A one-dimensional cluster A₂B with contact forces

The real line holds two bosons A of mass 1 and a fixed centre B. H = Σpᵢ²/2mᵢ + Σgᵢⱼδ(xᵢ − xⱼ) over three pairs (ħ = 1), where g(AA) = −1 and g(AB) = −1. Is A₂B stable, and where is the bottom E of its spectrum?

Decimal bounds, including those on the margin of stability, are rounded outwards (lower ones down, upper ones up). Percentages come from the printed bounds.

A pair of reduced mass μ has the cusp exp(−κ|x|), with κ = −μg: κ(AA) = 1 × 1/2 = 1/2 and κ(AB) = 1 × 1 = 1. So A₂ is bound at −½ × 1/2 × 1 = −1/4 and AB is bound at −½ × 1 × 1 = −1/2.

Share each particle's kinetic energy equally among its attractive pairs (two for A), which then have reduced masses μ(AA) = 1 and μ(AB) = 2. That gives E ≥ −Σμg²/2 = −5/2 = −2.5000.

Barta: E is at least the least Hψ/ψ of any positive ψ. The product ψ of the three cusps cancels every δ, and decays in each gap at the rate a = Σκ of the pairs spanning it. With vᵢ = −∂ᵢ ln ψ/mᵢ, the two orderings up to reflection have
ordering | a | v | Hψ/ψ = −Σ½mv² | probability
AAB | 3/2, 2 | −3/2, −1/2, 0 | −9/8 − 1/8 = −5/4 | 3/5
ABA | 3/2, 3/2 | −3/2, 0, 3/2 | −9/8 − 9/8 = −9/4 | 2/5
The least value, in ABA, proves E ≥ −9/4 = −2.2500. The probabilities go as 1/Πa, halved for ABA with no separate mirror image, and averaging gives E ≤ −33/20 = −1.6500.

The v need not be a gradient. Squaring ∂ᵢ + mᵢvᵢ proves E ≥ −max Σ½mv² whenever the separation speeds of two neighbours, before and after their exchange, add up to at least −2g: 2 for AA and 2 for AB. The centre B keeps v = 0. The optimum rounds to this, with v reversed and negated in mirror images.
ordering | v | Σ½mv²
AAB | −1.7, −0.7, 0 | 1.69
ABA | −1.3, 0, 1.3 | 1.69
In AAB, for instance, AA has 2 × 1 = 2 and AB has 0.7 + 1.3 = 2 with ABA. Hence E ≥ −1.69.

For an upper bound, let the rate in a gap depend freely on the two groups that it separates: a = 1.5 for A–AB and 2.2 for B–A₂.
ordering | probability | v | Σ½mv² | contacts Σga
AAB | 0.5769 | −1.5, −0.7, 0 | 1.370 | −1.5 − 2.2 = −3.7
ABA | 0.4231 | −1.5, 0, 1.5 | 2.250 | −1.5 − 1.5 = −3
The unrounded entries give E ≤ −1.6615, and sums of 3, 8 and 24 such functions, with identical particles told apart and then symmetrized, give −1.6688, −1.6740 and −1.6751 (0.70 s).

Against E ≤ −1.6751, relative gaps are 49% for shared kinetic energy, 34% for Barta and 0.89% for the unrounded v, whose bound is −1.69 (7 ms). Uncertified, the optimum's multipliers (and the trial state) give probability 0.520 (0.550) to AAB and 0.480 (0.450) to ABA, while ⟨δ⟩ is 0.88 (0.86) for AA and 1.25 (1.24) for AB.

Thresholds are −1/2 for A + AB and −1/4 for B + A₂. So A₂B is stable, by at least 1.1751 and at most 1.1900, against A + AB.